Particular solutions in a convex pentagon

The vertices are A(0, 0), B(3, 1), C(3, 2), D(2, 3) and E(0, 1), anticlockwise. Enclose the lowest eigenvalues of the continuum −∇² with hard walls.

Bounds are rounded outwards (lower ones down, upper ones up), and the relative error ε is rounded up.

In polar coordinates about a corner, with θ = 0 on the next side and continuous across the polygon, write [ν] = J_ν(2.16r) sin νθ. If ν is a multiple of 180°/angle, this vanishes on both adjacent sides. The sum u of the terms below solves −∇²u = 2.16²u exactly, and is fitted to be small on the walls. Every fit starts from an accurate finite-element estimate of the level.

corner | angle | terms | r, θ at (1.8, 1.6) | value there
A | 71.57° | 1.39[2.515] + 2.75[5.030] | 2.408, 23.2° | 0.913
B | 108.43° | 0.85[1.660] + 1.11[3.320] + 0.42[4.980] | 1.342, 63.4° | 0.273
C | 135° | 1.81[4/3] + 0.92[8/3] − 1.48[4] − 1.12[16/3] | 1.265, 63.4° | 1.111
D | 90° | −1.02[2] + 0.18[4] | 1.414, 36.9° | −0.463
E | 135° | 0.51[4/3] + 0.67[8/3] − 1.9[4] + 0.5[16/3] | 1.897, 108.4° | −0.831

side | u at its midpoint, corner by corner | proved bound on its size along the side
AB | −0.6330 + 0.1631 + 0.4694 = −0.0005 | 0.0067
BC | 0.4398 − 0.1866 − 0.2535 = −0.0003 | 0.0085
CD | 0.1540 + 0.5202 − 0.6727 = 0.0015 | 0.0026
DE | −0.0930 − 0.3422 + 0.4348 = −0.0004 | 0.0057
EA | 0.0105 − 0.0934 + 0.0826 = −0.0003 | 0.0068

On the disc of radius 0.8 about (1.8, 1.6), the angular mean of u is 1.003 J₀(2.16r), whose square integrates to 1.003²π×0.8²(J₀² + J₁²), with J₀ = 0.382 and J₁ = 0.579 at the rim. So ‖u‖ ≥ 0.986. Then ε = (wall maximum)√area/‖u‖ ≤ 0.0085√5/0.986 ≤ 0.020, and Moler–Payne puts a level between 2.16²/(1 ± ε), in [4.57, 4.77]. It is λ₁, since finite elements prove λ₂ ≥ 8.47. Longer sums, with the wavenumber refitted, give:

terms | relative error ε | lower | upper | time
16 | 0.017 | 4.58 | 4.75 | 0.2 s
24 | 0.00064 | 4.6595 | 4.6655 | 0.3 s
32 | 1.4×10⁻⁵ | 4.66242 | 4.66256 | 0.2 s
40 | 1.6×10⁻⁶ | 4.662478 | 4.662494 | 0.3 s
48 | 3.9×10⁻⁷ | 4.6624839 | 4.6624876 | 0.5 s

With one corner left out and all 32 terms placed at the others, ε is 0.018 without C (ν = 4/3), 0.0076 without E (ν = 4/3), 0.0060 without B (ν = 1.660), 0.00022 without A (ν = 2.515) and 1.3×10⁻⁵ without D (ν = 2).

Higher levels are enclosed in the same way, and numbered by finite-element bounds on their neighbours.

level | the one before ≤ | the next ≥ | ε, 48 terms | enclosure
2 | 4.67 | 13.4 | 1.6×10⁻⁶ | 8.535781 to 8.535810
3 | 8.54 | 13.6 | 2.4×10⁻⁶ | not identified
4 | 13.7 | 20.0 | 8.7×10⁻⁷ | 13.779058 to 13.779083